Four bosons in a tilted lattice of five wells, in one dimension

Four bosons (ħ = m = 1) move in the continuum between hard walls at x = ±10, in the potential v(x) = −cos(πx/2) + 0.05x. They have the Gaussian repulsion w(r) = 4 exp(−r²). E is the lowest level, and E′ the second level.

Bounds, including those on one-particle levels and Onsager's cost, are rounded outwards (lower ones down, upper ones up). Gaps come from the printed numbers.

The lowest one-particle levels are:
orbital | free wavenumber | energy to first order in v | certified at least
1 | (1/20)π | 0.012 + 0 | −0.689
2 | (1/10)π | 0.049 + 0 | −0.504
3 | (3/20)π | 0.111 + 0 | −0.305
4 | (1/5)π | 0.197 + 0 | −0.105
Dropping w gives E ≥ −4 × 0.689 = −2.756.

Onsager: w is positive definite, so the four particles with countercharges 0.3, 0.2, 0.2 and 0.1 at −8, −4, 0 and 4 have energy ≥ 0, self-terms included. In place of their repulsion, v gains 0.3w(|x + 8|) + 0.2w(|x + 4|) + 0.2w(|x|) + 0.1w(|x − 4|), at a cost of ½(4 + 0.3² + 0.2² + 0.2² + 0.1²)w(0) + 0.12w(4) + 0.08w(8) + 0.03w(12) ≤ 8.361. The new levels give E ≥ 4 × 0.053 − 8.361 = −8.149, worse than dropping w.

A preliminary trial state gives E ≤ −1.57. Bazley's inequality w ≥ P[P(w + c)⁻¹P]⁻¹P − c holds for any projection P and shift c > 0. If P keeps the orbital products with energy under the cutoff −1.57 + 6c, all others stay at or above −1.57, and a finite matrix gives the bound. Projected singly, the pairs in the orbitals (1,1,1,1), even or odd under exchange, would trade means for harmonic means:
pair | number | ⟨w⟩ | 1/⟨1/(w + 0.02)⟩ − 0.02
(1,1) even | 6 | 2.488 | 0.517
First order is about −2.756 + 6 × 2.488 ≈ 12.172. The cutoff −1.45 keeps 25 states and gives −1.606. The best trial state's main configurations in the first eight orbitals have these uncertified weights.
orbitals | energy | in that matrix's lowest state | in the best trial state
(1,2,3,4) | −0.689 − 0.504 − 0.305 − 0.105 = −1.603 | 0.9377 | 0.9315
(1,1,3,4) | −2 × 0.689 − 0.305 − 0.105 = −1.788 | 0.0192 | 0.0157
(1,2,2,4) | −0.689 − 2 × 0.504 − 0.105 = −1.802 | 0.0207 | 0.0128
(1,2,3,3) | −0.689 − 0.504 − 2 × 0.305 = −1.803 | 0.0206 | 0.0125
(2,2,3,4) | −2 × 0.504 − 0.305 − 0.105 = −1.418 | left out | 0.0087
(1,3,3,4) | −0.689 − 2 × 0.305 − 0.105 = −1.404 | left out | 0.0067
(1,2,4,4) | −0.689 − 0.504 − 2 × 0.105 = −1.403 | left out | 0.0066
all others | – | 0.0018 | 0.0055

Rayleigh–Ritz gives upper bounds, and gaps are relative to w's effect, 1.17.
c | cutoff | states | lower | upper | gap | time
0.02 | −1.45 | 25 | −1.606 | −1.508 | 8.4% | 30 ms
0.15 | −0.67 | 78 | −1.595 | −1.568 | 2.3% | 40 ms
0.3 | 0.23 | 207 | −1.589 | −1.576 | 1.1% | 70 ms
0.7 | 2.63 | 1053 | −1.58194 | −1.58116 | 0.067% | 0.65 s
So −1.58194 ≤ E ≤ −1.58116. The trial state has ⟨Σw⟩ ≈ 0.0174 and largest natural occupations 1.075, 1.025, 0.970, 0.929.

The same method encloses the other states.
state | bound without w | main orbitals and weight | lower | upper | minus E
second level | −2.571 | (1,2,3,5), 95% | −1.37542 | −1.37489 | [0.20574, 0.20705]
third level | −2.386 | (1,2,4,5), 95% | −1.17525 | −1.17472 | [0.40591, 0.40722]

Other repulsions give:
w | E | E′ − E (≥ 0 by definition)
0.4 exp(−r²) | [−1.9643, −1.9543] | [0.0303, 0.0553]
exp(−r²) | [−1.621, −1.599] | [0, 0.0285]
2 exp(−r²) | [−1.5925, −1.5911] | [0.20861, 0.21092]
6 exp(−r²) | [−1.5771, −1.5723] | [0.2001, 0.2082]